A Landau-level droplet of seven spin-polarized fermions at L = 33 with V₁, V₃ and V₅ repulsion: bounds from smaller clusters

Seven spin-polarized fermions in the plane are restricted to one Landau level, with orbitals of angular momentum 0, 1, 2, … and total angular momentum L = 33, which leaves 65 states. A pair of relative angular momentum m (odd) has the energy V_m = 1 at m = 1, 0.5 at m = 3, 0.25 at m = 5 and 0 beyond. Bound the least interaction energy E.

Bounds are rounded outwards (lower ones down, upper ones up), the certificate's constant down, and the first term of each S(x) up. Gaps come from the printed numbers.

The energy is Σ V_m n_m, where n_m ≥ 0 is the mean number of pairs with that m, so conditions on the n_m bound it from below. The m of the 21 pairs sum to 7/2 times the part of L that isn't in the centre of mass, so Σ m n_m ≤ 7·33/2 = 115.5, a mean m ≤ 11/2. The optimum, on the convex hull of V_m, is n₃ = 7.875 and n₇ = 13.125, with V₃ = 0.5 and V₇ = 0, so E ≥ 7.875·0.5 + 13.125·0 → 3.93.

The guiding-centre structure factor at wave number √x is a mean square. Averaged over directions, that says S(x) = 3.5 exp(x/2) + Σ n_m L_m(x) ≥ 0, with Laguerre's L_m. With the first term rounded up, that optimum has S(0.6) ≈ 4.73 + 7.875·(−0.296) + 13.125·(−0.504) ≈ −4.2. Imposing it at 19 points up to x = 5 gives 6.26, at n₁ ≈ 4.98, n₃ ≈ 2.57, n₇ ≈ 11.69, n₁₁ ≈ 0.970 and n₁₃ ≈ 0.794 (rounded afterwards). The rounded certificate is V_m ≥ 0.8737 − 0.0726 m + 0.666 L_m(0.6) + 0.0207 L_m(3) + 0.0088 L_m(4) for m = 1, 3, …, 33, so E ≥ 21·0.8737 − 0.0726·115.5 − 0.666·4.73 − 0.0207·15.69 − 0.0088·25.87 ≥ 6.25. The unrounded certificate, which isn't printed, proves the stronger 6.26.

Clusters give another bound. Let e_k(M) be the least energy of k particles with angular momentum M. Any k of the seven have the same energy per pair as the whole, and a mean internal M ≤ 33(k − 1)/6, so the lower convex hull of e_k over all M ≤ 33 bounds that energy. Only M near the mean are listed, but the hull also takes in the others, bounded by diagonalization or by the hull for k − 1.
k = 3, mean M ≤ 11: for M = 6 to 16, e₃ ≥ 1.6406, 1.6289, 1.3359, 0.9606, 0.9606, 0.812, 0.4657, 0.4657, 0.4657, 0.1751, 0.1751. The hull rests on M = 9 and 12, so E ≥ (21/3)·[(1/3)·0.9606 + (2/3)·0.4657] ≥ 4.41.
k = 4, mean M ≤ 33/2: for M = 12 to 21, e₄ ≥ 2.7192, 2.4546, 2.0823, 2.0823, 1.9613, 1.6733, 1.3793, 1.3793, 1.2981, 1.1663. The hull rests on M = 14 and 18, so E ≥ (21/6)·[(3/8)·2.0823 + (5/8)·1.3793] ≥ 5.75.
k = 5, mean M ≤ 22: for M = 17 to 27, e₅ ≥ 4.5795, 4.1324, 3.9295, 3.4863, 3.4863, 3.2824, 3.0497, 2.8697, 2.5892, 2.5892, 2.4544. The hull rests on M = 20 and 25, so E ≥ (21/10)·[(3/5)·3.4863 + (2/5)·2.5892] ≥ 6.56.
k = 6, mean M ≤ 55/2: for M = 23 to 32, e₆ ≥ 6.5712, 6.1565, 5.783, 5.6246, 5.139, 5.139, 4.9303, 4.6804, 4.417, 4.3687. The hull rests on M = 27 and 33, so E ≥ (21/15)·[(11/12)·5.139 + (1/12)·4.0227] ≥ 7.06.

From above, the best single configuration, in the orbitals 0, 3, 4, 5, 6, 7, 8, has n₁, n₃, …, n₁₅ ≈ 4.64, 5.21, 2.97, 2.45, 2.45, 1.87, 1.02, 0.39 and, from all its unrounded n_m, E ≤ 8.00. Diagonalization gives 4.07, 5.35, 3.56, 2.69, 2.12, 1.67, 1.02, 0.42 and E ≤ 7.64.
bound | largest matrix | E ≥ | gap/7.64 | time
pairs | 1 | 3.93 | 49% | –
pairs and S(x) | 1 | 6.26 | 18% | 20 ms
k = 3 | 21 | 4.41 | 42% | 10 ms
k = 4 | 94 | 5.75 | 25% | 20 ms
k = 5 | 291 | 6.56 | 14% | 50 ms
k = 6 | 199 | 7.06 | 7.6% | 50 ms

For L = 30 to 35, the best of these methods, rerun at each L, put E in [7.98, 8.78], [7.65, 8.32], [7.32, 7.95], [7.06, 7.64], [6.84, 7.46], [6.63, 7.02].